Bounds on the spin states of a square-planar d⁷ complex

The cluster has seven orbitals and 11 electrons, with model parameters in eV:
- ion A: orbitals xz, yz, xy, z² and x²−y² at ε = −13.8, with x²−y² raised by 1; U = 4, J = 0.8
- ligand L: orbitals z² and x²−y² at ε = 0; no interaction
Each atom has Σ εᵢnᵢ + U Σ nᵢ↑nᵢ↓, plus Kanamori's (U − 5J/2)nᵢnⱼ − 2J Sᵢ·Sⱼ + J(c†ᵢ↑c†ᵢ↓cⱼ↓cⱼ↑ + h.c.) for each pair of its orbitals. The hopping −t Σσ (c†ᵢσ cⱼσ + h.c.) has t = 1.2 for A(z²)–L(z²); t = 2.04 for A(x²−y²)–L(x²−y²). Ligand orbitals are named after the d orbitals whose symmetry they share.

E(S) is this finite model's lowest energy with total spin S, measured from −50.8 eV, the rounded minimum without hopping. Which spin is lowest, and how much of the Hilbert space does a proof need?

Bounds are rounded outwards (lower ones down, upper ones up, after a tiny safety margin that can shift even round values). Unless stated otherwise, differences and percentages come from the printed numbers, and those marked ≤ are rounded up.

Write n(s) for an atom with n electrons and spin s. The atomic multiplets used below are
- A: 7(3/2) at −50.8; 7(1/2) at −49.072, −47.4 and −44.528; 8(1) at −47.8 and −46.8; 8(0) at −46.920, −46.2, −45.2 and −41.480; 9(1/2) at −43.2 and −42.2; 10(0) at −36
- L: 0 for any filling

Sort the states of spin S into classes by the multiplet on each atom. If a state's parts have lengths xₖ, then ⟨H⟩ ≥ Σ fₖxₖ² − 2Σ τₖₗxₖxₗ, where fₖ is class k's atomic energy and τₖₗ, for l < k, is the norm of the hopping between two classes. So this comparison matrix's lowest eigenvalue bounds E(S) from below. H also conserves the parity of the electron count in each of {A(z²), L(z²)}, {A(x²−y²), L(x²−y²)}, A(xz), A(yz) and A(xy), so each parity sector can have its own matrix, and E(S) is at least the least of their bounds. Numerically a lowest state lies in (odd, even, even, even, even) for S = 1/2 and (odd, odd, even, odd, even) for S = 3/2. There the matrix has 12 classes for S = 1/2 and four classes for S = 3/2.

class | A L | f | τ to earlier rows, S = 1/2 | τ to earlier rows, S = 3/2 | x² at the bound, S = 3/2 | true weight
1 | 7(3/2) 4(0) | 0 | no such state | – | 0.767 | 0.767
2 | 7(1/2) 4(0) | 1.728 | – | no such state | – | –
3 | 8(1) 3(1/2) | 3 | 2.37 to 2 | 1.20 to 1 | 0.089 | 0.089
4 | 7(1/2) 4(0) | 3.4 | – | no such state | – | –
5 | 8(0) 3(1/2) | 3.88 | 1.18 to 2 | no such state | – | –
6 | 8(1) 3(1/2) | 4 | no such state | 2.04 to 1 | 0.133 | 0.133
7 | 8(0) 3(1/2) | 4.6 | 1.37 to 2 | no such state | – | –
8 | 8(0) 3(1/2) | 5.6 | 0.193 to 2, 1.20 to 4 | no such state | – | –
9 | 7(1/2) 4(0) | 6.272 | 0.805 to 3, 0.0634 to 5, 0.465 to 7, 0.568 to 8 | no such state | – | –
10 | 9(1/2) 2(0) | 7.6 | 1.04 to 3, 1.37 to 5, 0.600 to 7 | no such state | – | –
11 | 9(1/2) 2(1) | 7.6 | 0.600 to 3, 2.38 to 5, 1.04 to 7 | no such state | – | –
12 | 9(1/2) 2(0) | 8.6 | 2.50 to 3, 0.186 to 5, 1.44 to 7, 1.04 to 8 | no such state | – | –
13 | 9(1/2) 2(1) | 8.6 | no such state | 2.04 to 3, 1.20 to 6 | 0.011 | 0.011
14 | 8(0) 3(1/2) | 9.32 | 0.0329 to 2, 1.06 to 9, 0.446 to 10, 0.773 to 11, 0.571 to 12 | no such state | – | –
15 | 10(0) 1(1/2) | 14.8 | 1.44 to 10, 2.50 to 11, 1.20 to 12 | no such state | – | –

With their entries unrounded, the matrices' lowest eigenvalues are at least −1.2642 and −1.2561. Next, keep all states below a cut in f. Alone they give an upper bound. Keeping their coupling to the rest, whose own block is replaced by floors from its comparison matrix, gives a lower bound. For S = 3/2 the cuts keep 6, 10, 30 and 35 of 35 states. The last row is a verified diagonalization, and the others took 0.2 s in all.

method | E(1/2) | E(3/2)
classes by charge alone | ≥ −1.502 | ≥ −1.459
classes by multiplet | ≥ −2.406 | ≥ −1.359
classes by multiplet and parity | ≥ −1.265 | ≥ −1.257
cut at 1 eV | ≥ −1.265 | [−1.257, 0.001]
cut at 3 eV | [−1.265, 1.729] | [−1.257, 0.001]
cut at 6 eV | [−1.265, −0.538] | [−1.257, −1.154]
cut at 10 eV | [−1.148, −1.114] | [−1.257, −1.256]
all states | [−1.1477, −1.1476] | [−1.2561, −1.2560]

For S = 3/2 the multiplet bound in the sector shown is tight to 10⁻⁶ eV before rounding. Finer classes needn't help: for S = 1/2, splitting the charge classes by multiplet lowers the bound. The ground state is a quartet, and the doublet is 108.3 to 108.5 meV higher. Given its upper bound, the rows down to the cut at 10 eV already exclude the other spin shown. Comparing the bounds by multiplet and parity with each other would wrongly favour S = 1/2.

With every hopping scaled, the bound by multiplet and parity and a numerical eigenvector give these brackets.

factor | E(1/2) | E(3/2) | width/|E(3/2)|
0.25 | [1.4133, 1.4156] | [−0.09352, −0.09351] | ≤0.02%
0.5 | [0.696, 0.716] | [−0.35809, −0.35808] | ≤0.01%
1.5 | [−3.576, −3.310] | [−2.44346, −2.44345] | ≤0.01%
2 | [−6.062, −5.628] | [−3.78265, −3.78264] | ≤0.01%